Free energy of the hard-core lattice gas on the deltoidal trihexagonal lattice with two types of bond

The infinite deltoidal trihexagonal lattice has sites A to F in each cell (x,y). With a bare letter meaning cell 0, the bonds of type 1 are the translates of A–B, A–C, A–F(0,−1), B–D(−1,0), C–D and D–F; those of type 2 are the translates of B–E, B–E(0,−1), C–E, C–E(1,−1), E–F and E–F(−1,0). Each site holds n = 0 or 1 particles. The Boltzmann weight has a factor (1 − nᵢnⱼ) for each bond of type 1, (2/5)^(nᵢnⱼ) for each bond of type 2 and 2^nᵢ for each site. Z sums these weights on a box of N sites with free boundaries. Bound p = lim (ln Z)/N, which is −βf per site.

Bounds are rounded outwards (lower ones down, upper ones up). Gaps and percentages come from the printed numbers.

Give the states 0, 1 independent probabilities (1, 0) on A and D; (4/11, 7/11) on B, C and F; (16/17, 1/17) on E, which breaks no exclusion. By Gibbs–Bogoliubov, p is at least any state's entropy plus its mean log weight, here 0.3650 + (7/187) ln(2/5) + 0.3280 ln 2, so p ≥ 0.5580.

Order the sites by y, then x, then letter, and write the weight as a product of one factor W per site, which depends on that site and on a few earlier ones, its shield. Summing over the last site turns its W into a number R(shield), and so on backwards, so each site multiplies Z by between min R and max R. Moving a positive factor from some sites in one W to their translates in another leaves p unchanged, and can make R more even. Each site is numbered 0, and its shield 1, 2, … is the first k of its list, but always includes those before the semicolon, with which it interacts.
A: F(0,−1); D(−1,0), E(1,−1), E(0,−1), F(−1,0), F(1,−1), E(2,−1), E(−1,0), E(3,−1)
B: A, D(−1,0), E(0,−1); F(−1,0), E(1,−1), E(−1,0), E(2,−1), F(1,−1), E(3,−1)
C: A, E(1,−1); F(−1,0), B, F(1,−1), E(2,−1), E(−1,0), E(3,−1), F(2,−1)
D: C; E(1,−1), F(1,−1), F(−1,0), B, E(2,−1), E(3,−1), E(−1,0), F(2,−1)
E: C, B, F(−1,0); D, E(−1,0), E(2,−1), E(1,−1), F(1,−1), E(−2,0)
F: E, D; E(2,−1), E(1,−1), F(1,−1), E(3,−1), F(2,−1), F(−1,0), E(−1,0)
States that break an exclusion within the shield cannot occur, and are left out.

With nothing moved, only the sites that interact with site 0 matter.
A: W = (1 − n₀n₁) · 2^n₀, so R(0) = 1 + 2 = 3, R(1) = 1.
B: W = (1 − n₀n₁)(1 − n₀n₂) · (2/5)^(n₀n₃) · 2^n₀, so R(000) = 1 + 2 = 3, R(001) = 1 + 4/5 = 9/5, and otherwise R = 1.
C: W = (1 − n₀n₁) · (2/5)^(n₀n₂) · 2^n₀, so R(00) = 1 + 2 = 3, R(01) = 1 + 4/5 = 9/5, R(10) = R(11) = 1.
D: W = (1 − n₀n₁) · 2^n₀, so R(0) = 1 + 2 = 3, R(1) = 1.
E: W = (2/5)^(n₀n₁ + n₀n₂ + n₀n₃) · 2^n₀, so R(000) = 1 + 2 = 3, R(001) = R(010) = R(100) = 1 + 4/5 = 9/5, R(011) = R(101) = R(110) = 1 + 8/25 = 33/25, R(111) = 1 + 16/125 = 141/125.
F: W = (1 − n₀n₂) · (2/5)^(n₀n₁) · 2^n₀, so R(00) = 1 + 2 = 3, R(01) = R(11) = 1, R(10) = 1 + 4/5 = 9/5.
Hence 1 × 1 × 1 × 1 × 141/125 × 1 ≤ e^(6p) ≤ 3 × 3 × 3 × 3 × 3 × 3, and 0.020 ≤ p ≤ 1.099.

At k = 1, move factors from 1 of A to 0 of F; 1 of B to 0 of A; 2 of B to 0 of D; 1 of C to 0 of A; 2 of C to 0 of E; 1 of D to 0 of C; 2 of E to 0 of B; 1 of E to 0 of C; 3 of E to 0 of F and 2 of F to 0 of D.
A: W = (1 − n₀n₁) · 2^n₀ · (9/5)^n₁ · (5/8)^n₀ · (2/3)^n₀, so R(0) = 1 + 5/6 = 11/6, R(1) = 9/5.
B: W = (1 − n₀n₁)(1 − n₀n₂) · (2/5)^(n₀n₃) · 2^n₀ · (8/5)^(n₁ + n₂) · (3/4)^n₀, so R(000) = 1 + 3/2 = 5/2, R(110) = R(111) = 64/25, and otherwise R = 8/5.
C: W = (1 − n₀n₁) · (2/5)^(n₀n₂) · (3/2)^n₁ · (7/6)^n₂ · (3/4)^n₀, so R(00) = R(11) = 1 + 3/4 = 7/4, R(01) = 7/6 + 7/20 = 91/60, R(10) = 3/2.
D: W = (1 − n₀n₁) · 2^(n₀ + n₁) · (5/8)^n₀ · (3/4)^n₀, so R(0) = 1 + 15/16 = 31/16, R(1) = 2.
E: W = (2/5)^(n₀n₁ + n₀n₂ + n₀n₃) · 2^n₀ · (6/7)^n₀ · (4/3)^(n₁ + n₂ + n₃), so R(000) = 1 + 1.714 = 2.714, R(001) = R(010) = R(100) = 1.3333 + 0.9143 ≈ 2.248, R(011) = R(101) = R(110) = 1.7778 + 0.4876 ≈ 2.265, R(111) = 2.370 + 0.260 = 2.630.
F: W = (1 − n₀n₂) · (2/5)^(n₀n₁) · 2^n₀ · (5/9)^n₀ · (3/4)^(n₀ − n₂), so R(00) = 1 + 5/6 = 11/6, R(01) = R(10) = R(11) = 4/3.
Hence, rounding outwards, 9/5 × 8/5 × 3/2 × 31/16 × 2.247 × 4/3 ≤ e^(6p) ≤ 11/6 × 64/25 × 7/4 × 2 × 2.715 × 11/6, and 0.536 ≤ p ≤ 0.734.

Next, arbitrary moved factors are optimized for each side separately, the lower one by a local search. The upper bound is then the Markov entropy decomposition, which replaces the entropy per site by that of a site given its shield. Gaps are relative to Δ ≈ 0.628, the midpoint of the best bounds.
k | shield states | p ≥ | p ≤ | gap/Δ | time
1 | 28 | 0.597 | 0.699 | 16% | 0.3 s
2 | 32 | 0.599 | 0.675 | 12% | 0.3 s
3 | 48 | 0.604 | 0.658 | 8.6% | 0.3 s
4 | 84 | 0.617 | 0.639 | 3.5% | 0.4 s
5 | 160 | 0.6238 | 0.6326 | 1.4% | 0.4 s
6 | 320 | 0.6258 | 0.6304 | 0.73% | 0.5 s
7 | 640 | 0.6264 | 0.6298 | 0.54% | 1 s
8 | 1,280 | 0.6271 | 0.6287 | 0.25% | 6 s
9 | 2,560 | 0.62752 | 0.62831 | 0.13% | 34 s

The Bethe approximation, 0.6215, lies 0.96% of Δ below the best lower bound. At k = 6, the upper bound is 1.099 with nothing moved, 0.6986 with one-site factors, 0.6397 with pairs, 0.6305 with triples and 0.6304 with four-site factors, as with all factors.

The local distribution that attains the k = 9 upper bound has, uncertified, ⟨nᵢnⱼ⟩ = 0.049 on type 2 and ⟨nᵢ⟩ = 0.307, against 0.037 and 0.328 in the product state. With the weight 2^(nᵢ) changed to w^(nᵢ), w = 20/11 gives p ≤ 0.59947 and w = 11/5 gives p ≤ 0.65793. As p is convex in ln w, with slope ⟨nᵢ⟩, chords to p ≥ 0.62752 prove 0.294 ≤ ⟨nᵢ⟩ ≤ 0.320, averaged over sites.